A biaxial molecular magnet of spin 6 in a field along its easy axis: bounds from sums of squares

A giant spin has the anisotropy D S_z² + E′(S_x² − S_y²), with D = 1 and E′ = −0.2, so that x is its easy axis and z its hard one. The Zeeman field is (30, 0, 0). On the 13 states of S = 6, with [S_x, S_y] = iS_z,
H = −0.2 S_x² + 0.2 S_y² + S_z² − 30 S_x.
Bound the lowest eigenvalue E.

Bounds are rounded outwards (lower ones down, upper ones up). Gaps and percentages come from the printed numbers, unless stated otherwise.

A coherent state along the unit vector n has ⟨S_x²⟩ = 33 n_x² + 3, so ⟨H⟩ = −6.6 n_x² + 6.6 n_y² + 33 n_z² − 180 n_x + 3. At n = (1, 0, 0), E ≤ −183.600. At the unrounded minimum the curvatures of ⟨H⟩/S are 34.40 and 43.20, so harmonic fluctuations would lower its −183.6000 by (√43.20 − √34.40)²/4, to −183.7251 (uncertified). With m the projection on the unrounded best n, the states m = 5 and 4 lie 38.8 and 76.0 above m = 6, and |⟨6|H|4⟩| ≈ 3.25. Mixing m ≥ 4 gives E ≤ −183.7386 and m ≥ 2 gives E ≤ −183.7392.

Berezin–Lieb. H is an integral over coherent-state projectors, which resolve the identity, of a function found by S_x → 7 n_x and S_x² → 7·7.5 n_x² − 3.5. So E is at least that function's minimum on the sphere. The function is −10.5 n_x² + 10.5 n_y² + 52.5 n_z² − 210 n_x − 3.5. Adding 115.5 (n² − 1) and completing squares, E ≥ −3.5 − 115.5 − 105²/105 ≥ −224.000.

Real squares. Adding 2.51 times the Casimir S_x² + S_y² + S_z² = 42 gives H + 105.42 = 2.31 S_x² + 2.71 S_y² + 3.51 S_z² − 30 S_x. Completing each square, E ≥ −105.42 − 15²/2.31 ≥ −202.823. Equality would need the sharp values S_x ≈ 6.49, S_y = 0 and S_z = 0, against ΔS_y ΔS_z ≥ |⟨S_x⟩|/2 ≈ 3.245.

Complex squares are positive too, and bring in the commutators:
A = 2.2495 S_x − 13.4885, A†A = 5.06025025 S_x² − 60.6847615 S_x + 181.93963225,
B = 3.4495 S_z − 3.023 iS_y, B†B = 9.138529 S_y² + 11.89905025 S_z² − 10.4278385 S_x.
With 2.4495 times the Casimir,
H + 102.879 = 2.2495 S_x² + 2.6495 S_y² + 3.4495 S_z² − 30 S_x = A†A/2.2495 + B†B/3.4495 + r S_y² − 13.4885²/2.2495,
where r = 2.6495 − 3.023²/3.4495 ≈ 0.00027 > 0. So E ≥ −102.879 − 13.4885²/2.2495 ≥ −183.760.

Diagonalization gives E ≤ −183.739236, which is about 0.139 below the best coherent state's −183.6000. Gaps are shares of that 0.139. The ground state's unrounded moments give ⟨A†A/2.2495⟩ ≈ 0.017, ⟨B†B/3.4495⟩ ≈ 0.0023 and ⟨r S_y²⟩ ≈ 0.00090. The harmonic estimate is too high by 10%. The best sums of squares of polynomials of degree d in the spin give these bounds, beside the (uncertified) moments of their dual solutions. Each row has its own certificate, which isn't printed, so d = 1 can beat the rounded squares above.
d | operators | E ≥ | gap | ⟨S_x²⟩ | ⟨S_y²⟩ | ⟨S_z²⟩ | ⟨S_x⟩ | time
1 | 4 | −183.758119 | 14% | 35.95 | 3.42 | 2.63 | 6.00 | 30 ms
2 | 9 | −183.739237 | 0.00072% | 35.96 | 3.37 | 2.67 | 6.00 | 70 ms
exact | – | −183.739237 | – | 35.96 | 3.37 | 2.67 | 6.00 | –

For other spins, with the linear terms multiplied by S/6, the energy, that scale and each method's gap are below. The row S = 6 uses the figures above, and the others unrounded ones.
S | E ≤ | scale | Berezin–Lieb | real squares | d = 1 | d = 2
3 | −45.065 | 0.0660 | 31126% | 14090% | 29% | ≤0.01%
6 | −183.739 | 0.139 | 28965% | 13729% | 14% | 0.00072%
12 | −741.885 | 0.285 | 27935% | 13567% | 6.6% | ≤0.01%
24 | −2981.377 | 0.577 | 27472% | 13511% | 3.2% | ≤0.01%